A Schur complement for Rydberg atoms with blockade on a star with three arms

The bonds ⟨ij⟩ are 1–2, 1–3, 1–4. Each atom is 0 or 1 (excited, at energy δ), and bonded atoms are never both excited. Each allowed flip has amplitude −g. Enclose the lowest eigenvalue E₀ for
  (a) g = 2; δ = 1
  (b) g = 3; δ = −2
  (c) g = 1; δ = 2
  (d) g = 1; δ = −4

Bounds, including intermediate ones, are rounded outwards (lower ones down, upper ones up). Percentages come from the rounded numbers as printed.

(a) No off-diagonal element is positive, so by Perron–Frobenius some ground state is nonnegative and has every symmetry. Up to the site permutations (2 3 4) and (2 3), the amplitudes (with their weights) are ψ₁ on 0000 (1), ψ₂ on 1000 (1), ψ₃ on 0100 (3), ψ₄ on 0110 (3), ψ₅ on 0111 (1). The weight w counts the configurations that share an amplitude. H is symmetric for the squared norm Σ wψ², and ⟨H⟩ = Σ wψ(Hψ)/Σ wψ². On the amplitudes, H acts as
  (Hψ)₁ = −2ψ₂ − 6ψ₃
  (Hψ)₂ = −2ψ₁ + ψ₂
  (Hψ)₃ = −2ψ₁ + ψ₃ − 4ψ₄
  (Hψ)₄ = −4ψ₃ + 2ψ₄ − 2ψ₅
  (Hψ)₅ = −6ψ₄ + 3ψ₅

Single out ψ₁, which has the lowest diagonal entry. Call its index a, and write Hₐₖ for the coefficient of ψₖ in (Hψ)ₐ. The block Q of the other amplitudes has no positive off-diagonal element. So for any positive vector u, it exceeds the diagonal matrix of the ratios dₖ = (Qu)ₖ/uₖ by a sum of squares. Eliminating those amplitudes then proves H ≥ E, if E is below every dₖ and Σₖ HₐₖHₖₐ/(dₖ − E) ≤ Hₐₐ − E. With u = (1, …, 1) the ratios are 1, −3, −4, −3, and E = −5.57 passes:
  4/(1 + 5.57) + 12/(−3 + 5.57) ≤ 5.2781 ≤ 5.57.

For an upper bound, ψ = (16, 5, 11, 8, 6) has Hψ = (−76, −27, −53, −40, −30) and ⟨H⟩ = (−1216 − 135 − 1749 − 960 − 180)/(256 + 25 + 363 + 192 + 36) = −530/109 ≤ −4.8623. Second-order perturbation theory, Hₐₐ − Σₖ HₐₖHₖₐ/(Hₖₖ − Hₐₐ), gives −4 − 12 = −16, provably too low.

Hence −5.57 ≤ E₀ ≤ −4.8623, a gap of 15% of the trial energy's depth below the best unsymmetrized configuration (at 0). Numerically (uncertified) E₀ ≈ −4.8652, so the lower bound has over 99% of the slack.

(b) Now
  (Hψ)₁ = −3ψ₂ − 9ψ₃
  (Hψ)₂ = −3ψ₁ − 2ψ₂
  (Hψ)₃ = −3ψ₁ − 2ψ₃ − 6ψ₄
  (Hψ)₄ = −6ψ₃ − 4ψ₄ − 3ψ₅
  (Hψ)₅ = −9ψ₄ − 6ψ₅

Single out ψ₅. With u = (1, …, 1) the ratios are −12, −5, −11, −10, and E = −13.63 passes:
  27/(−10 + 13.63) ≤ 7.4381 ≤ −6 + 13.63 = 7.63.

With u = (5, 2, 6, 8) the ratios are −12, −19/2, −25/2, −17/2, and E = −12.6 passes:
  27/(−17/2 + 12.6) ≤ 6.5854 ≤ −6 + 12.6 = 6.6.

For an upper bound, ψ = (4, 1, 5, 7, 10) has Hψ = (−48, −14, −64, −88, −123) and ⟨H⟩ = (−192 − 14 − 960 − 1848 − 1230)/(16 + 1 + 75 + 147 + 100) = −4244/339 ≤ −12.5191. Second-order perturbation theory gives −6 − 27/2 = −19.5, provably too low.

Hence −12.6 ≤ E₀ ≤ −12.5191, a gap of 1.2% of the trial energy's depth below the best unsymmetrized configuration (at −6). Numerically E₀ ≈ −12.5237, so the lower bound has 94% of the slack.

(c) Now
  (Hψ)₁ = −ψ₂ − 3ψ₃
  (Hψ)₂ = −ψ₁ + 2ψ₂
  (Hψ)₃ = −ψ₁ + 2ψ₃ − 2ψ₄
  (Hψ)₄ = −2ψ₃ + 4ψ₄ − ψ₅
  (Hψ)₅ = −3ψ₄ + 6ψ₅

Single out ψ₁. With u = (1, …, 1) the ratios are 2, 0, 1, 3, and E = −1.87 passes:
  1/(2 + 1.87) + 3/(0 + 1.87) ≤ 1.8627 ≤ 1.87.

With u = (3, 4, 2, 1) the ratios are 2, 1, −1/2, 0, and E = −1.5 passes:
  1/(2 + 1.5) + 3/(1 + 1.5) ≤ 1.4858 ≤ 1.5.

For an upper bound, ψ = (13, 4, 5, 2, 1) has Hψ = (−19, −5, −7, −3, 0) and ⟨H⟩ = (−247 − 20 − 105 − 18)/(169 + 16 + 75 + 12 + 1) = −10/7 ≤ −1.4285. Second-order perturbation theory gives −1/2 − 3/2 = −2, provably too low.

Hence −1.5 ≤ E₀ ≤ −1.4285, a gap of 5.0% of the trial energy's depth below the best unsymmetrized configuration (at 0). Numerically E₀ ≈ −1.4303, so the lower bound has 97% of the slack.

(d) Now
  (Hψ)₁ = −ψ₂ − 3ψ₃
  (Hψ)₂ = −ψ₁ − 4ψ₂
  (Hψ)₃ = −ψ₁ − 4ψ₃ − 2ψ₄
  (Hψ)₄ = −2ψ₃ − 8ψ₄ − ψ₅
  (Hψ)₅ = −3ψ₄ − 12ψ₅

Single out ψ₅. With u = (1, …, 1) the ratios are −4, −5, −7, −10, and E = −13 passes:
  3/(−10 + 13) ≤ 1.0000 ≤ −12 + 13 = 1.

With u = (1, 1, 1, 3) the ratios are −4, −5, −11, −26/3, and E = −12.74 passes:
  3/(−26/3 + 12.74) ≤ 0.7365 ≤ −12 + 12.74 = 0.74.

For an upper bound, ψ = (0, 0, 1, 4, 17) has Hψ = (−3, 0, −12, −51, −216) and ⟨H⟩ = (−36 − 612 − 3672)/(3 + 48 + 289) = −216/17 ≤ −12.7058. Second-order perturbation theory gives −12 − 3/4 = −12.75, provably too low.

Hence −12.74 ≤ E₀ ≤ −12.7058, a gap of 4.8% of the trial energy's depth below the best unsymmetrized configuration (at −12). Numerically E₀ ≈ −12.7082, so the lower bound has 93% of the slack.